Intermediate Hamiltonians for a sum of two powers

In the continuum in three dimensions, H = −∇² + V(r) (ħ = 1, mass ½), with V(r) = r² + 4r^(3/2). Bound the lowest level E with ℓ = 0 and with ℓ = 1, by splitting off a solvable harmonic Hamiltonian H₀ and projecting the rest on N functions. Errors, in brackets, are relative to the kinetic energy.

Bounds are rounded outwards (lower ones down, upper ones up). Errors come from the printed numbers.

Write H = H₀ + W with W > 0. By Cauchy–Schwarz, W ≥ Σ|i⟩(B⁻¹)ᵢⱼ⟨j| for any N functions, where Bᵢⱼ = ⟨i|1/W|j⟩. Bazley takes H₀'s lowest eigenstates, so the levels are bounded below by those of an N×N matrix, but capped at the first level of H₀ that is left out. Ritz's upper bound uses ⟨i|W|j⟩ in place of B⁻¹. Integrals and eigenvalues are enclosed in interval arithmetic, and errors are measured from the middle of a validated node count's interval. The tables give that matrix's lowest eigenvalue, the cap, and the resulting bounds.

For ℓ = 0, 6.78744 < E < 6.78745, with a kinetic energy near 3.02, and the next level is between 14.4176 and 14.4177, with a kinetic energy near 6.45. The base potential r² leaves W = 4r^(3/2). H₀'s levels begin 3, 7 and 11, and its first two reduced radial functions are r e^(−r²/2) and (1 − 2r²/3)r e^(−r²/2). In the first, ⟨1/W⟩ ≈ 0.345684, whose inverse 2.89282 replaces ⟨W⟩ ≈ 5.11383. For N = 2, with normalized functions, B ≈ [[0.3456837, 0.2116872], [0.2116872, 0.3024732]] and B⁻¹ ≈ [[5.06243, −3.54297], [−3.54297, 5.78564]].
N | matrix's lowest | cap | lower | Ritz | lower, next level
1 | 5.893 | 7 | 5.89 (30%) | 8.12 (44%) | 7.00 (115%)
2 | 6.166 | 11 | 6.16 (21%) | 7.09 (10%) | 11.00 (53%)
3 | 6.537 | 15 | 6.53 (8.5%) | 6.858 (2.3%) | 13.58 (13%)
4 | 6.6964 | 19 | 6.696 (3.0%) | 6.806 (0.61%) | 13.80 (9.6%)
6 | 6.7709 | 27 | 6.770 (0.58%) | 6.7891 (0.055%) | 14.29 (2.0%)

Lowering the base to r² − 6 makes W more nearly constant, but lowers the caps. In its lowest state, ⟨1/W⟩ ≈ 0.0967105, whose inverse 10.3401 replaces ⟨W⟩ ≈ 11.1138. For N = 2, with normalized functions, B ≈ [[0.0967105, 0.0225437], [0.0225437, 0.0766521]] and B⁻¹ ≈ [[11.1012, −3.26491], [−3.26491, 14.0062]].
N | matrix's lowest | cap | lower | Ritz | lower, next level
1 | 7.340 | 1 | 1.00 (192%) | 8.12 (44%) | 1.0 (208%)
2 | 6.8019 | 5 | 5.00 (59%) | 7.09 (10%) | 5.00 (146%)
3 | 6.7657 | 9 | 6.765 (0.74%) | 6.858 (2.3%) | 9.00 (84%)
4 | 6.7759 | 13 | 6.775 (0.41%) | 6.806 (0.61%) | 13.00 (22%)
6 | 6.78518 | 21 | 6.7851 (0.078%) | 6.7891 (0.055%) | 14.400 (0.27%)
The cap sets the lower bound on E at N = 1 and 2.
The lowered base gives the better lower bound on E at N = 3, 4 and 6.

For ℓ = 1, 10.80159 < E < 10.80160, with a kinetic energy near 4.81, and the next level is between 18.1304 and 18.1305, with a kinetic energy near 8.13. With the base r², H₀'s levels begin 5, 9 and 13, and its first two reduced radial functions are r²e^(−r²/2) and (1 − 2r²/5)r²e^(−r²/2). In the first, ⟨1/W⟩ ≈ 0.1728418, whose inverse 5.78564 replaces ⟨W⟩ ≈ 7.67074. For N = 2, with normalized functions, B ≈ [[0.1728418, 0.08198608], [0.08198608, 0.1598787]] and B⁻¹ ≈ [[7.64531, −3.92053], [−3.92053, 8.26520]].
N | matrix's lowest | cap | lower | Ritz | lower, next level
1 | 10.7856 | 9 | 9.00 (37%) | 12.68 (39%) | 9.00 (112%)
2 | 10.405 | 13 | 10.40 (8.3%) | 11.27 (9.7%) | 13.00 (63%)
3 | 10.596 | 17 | 10.59 (4.4%) | 10.92 (2.5%) | 17.00 (14%)
4 | 10.7250 | 21 | 10.725 (1.6%) | 10.832 (0.63%) | 17.66 (5.8%)
6 | 10.7913 | 29 | 10.791 (0.22%) | 10.8038 (0.046%) | 18.02 (1.4%)
The cap sets the lower bound on E at N = 1.

Lowering the base to r² − 6 makes W more nearly constant, but lowers the caps. In its lowest state, ⟨1/W⟩ ≈ 0.0783037, whose inverse 12.7708 replaces ⟨W⟩ ≈ 13.6707. For N = 2, with normalized functions, B ≈ [[0.0783037, 0.0185068], [0.0185068, 0.0671370]] and B⁻¹ ≈ [[13.6608, −3.76570], [−3.76570, 15.9330]].
N | matrix's lowest | cap | lower | Ritz | lower, next level
1 | 11.771 | 3 | 3.00 (162%) | 12.68 (39%) | 3.0 (186%)
2 | 10.8963 | 7 | 7.00 (79%) | 11.27 (9.7%) | 7.0 (137%)
3 | 10.7875 | 11 | 10.787 (0.30%) | 10.92 (2.5%) | 11.00 (88%)
4 | 10.78898 | 15 | 10.788 (0.28%) | 10.832 (0.63%) | 15.00 (39%)
6 | 10.79931 | 23 | 10.7993 (0.048%) | 10.8038 (0.046%) | 18.111 (0.24%)
The cap sets the lower bound on E at N = 1 and 2.
The lowered base gives the better lower bound on E at N = 3, 4 and 6.